A bulk donor with Weyl spin–orbit coupling, in a Zeeman field

In effective atomic units, H = ½p² + 1.5σ·p − ½σ_z − 1/r, with Pauli matrices σ. Enclose E, the second level with J_z = L_z + σ_z/2 = 1/2, in the 3D continuum.

Bounds are rounded outwards (lower ones down, upper ones up). Gaps and percentages come from the printed numbers.

Without the attraction, H₀ has the lowest band ½p² − √((1.5p_x)² + (1.5p_y)² + (1.5p_z − 0.5)²). At its minimum the spin lies along the field, and the energy is E₀ = −1.5²/2 − 0.5 = −1.625.

Giving 0.125p² to the attraction puts its second level in this sector, n = 2, at −0.125/0.25. Then the band of H₀ − 0.125p² starts at −1.5²/1.5 − 0.5 = −2. Together, E ≥ −2.5000.

To prove E ≥ ε, show that H − ε has at most one negative eigenvalue. For a share t of the kinetic energy, write H − ε = [t(p² + λ²)/2 − 1/r] + W. The bracket is diagonal in the Sturmians, which are Coulomb functions with the common exponent λ and ⟨1/r⟩ = 1, here times i^ℓ. Its entries are tλn − 1, with n = radial nodes + ℓ + 1, so only the first few are negative. If W ≥ 0, then W ≥ WP(PWP)⁻¹PW for any projector P (Aronszajn), and with P on a few Sturmians that leaves a finite matrix.

Now P takes all Sturmians with n ≤ N. The upper bound is Rayleigh–Ritz's in the same shells, with its own λ, and both are checked in interval arithmetic.
N | functions | λ | t | lower | upper | gap/binding | seconds, given λ
2 | 4 | 2.1 | 0.19 | −2.31 | −0.6 | 5.2 | 0.01
3 | 9 | 2.1 | 0.15 | −2.16 | −1.65 | 1.6 | 0.01
5 | 25 | 2.1 | 0.11 | −2.010 | −1.902 | 0.33 | 0.01
7 | 49 | 1.5 | 0.14 | −1.966 | −1.9433 | 0.069 | 0.01
10 | 100 | 1.5 | 0.135 | −1.95407 | −1.95227 | 0.0055 | 0.03
14 | 196 | 1.5 | 0.135 | −1.953122 | −1.953069 | 1.6e-4 | 0.07
20 | 400 | 1.5 | 0.13 | −1.95309486 | −1.95309462 | 7.3e-7 | 0.2
The binding energy obeys 0.32809462 ≤ E₀ − E ≤ 0.32809486, and relative gaps use its lower end. The earlier lower bound falls short of the best upper one by 167% (shared kinetic energy).

Keeping only the lowest angular momenta, at N = 14 and the same λ, with t searched afresh:
max ℓ | its weight in ψ at N = 20 (uncertified) | lower | upper
0 | 0.0368 | −2.59 | −0.6
1 | 0.1975 | −2.22 | −1.68
2 | 0.3909 | −2.11 | −1.80
3 | 0.2568 | −2.023 | −1.907
4 | 0.0898 | −1.977 | −1.941

The best Ritz function's moments (uncertified) are ⟨1/r⟩ ≈ 0.587, ⟨r⟩ ≈ 2.23, ⟨σ·p⟩ ≈ −1.71 and ⟨σ_z⟩ ≈ 0.758.

Other levels, bounded the same way:
sector | level | lower | upper | level − E ≥ | ≤
J_z = −1/2 | 1 | −2.21038 | −2.21035 | −0.25729 | −0.25725
J_z = 3/2 | 1 | −1.98757 | −1.98756 | −0.03448 | −0.03446
J_z = −3/2 | 1 | −1.85367 | −1.85366 | 0.09942 | 0.09944
J_z = 1/2 | 1 | −2.58263 | −2.58262 | −0.62954 | −0.62952

Varying a factor on the coupling:
factor | E₀ | binding at least | at most
0.3 | −0.60125 | 0.14920 | 0.14921
0.7 | −1.05125 | 0.23929 | 0.23930
1 | −1.625 | 0.32809 | 0.32810
1.4 | −2.705 | 0.45668 | 0.45669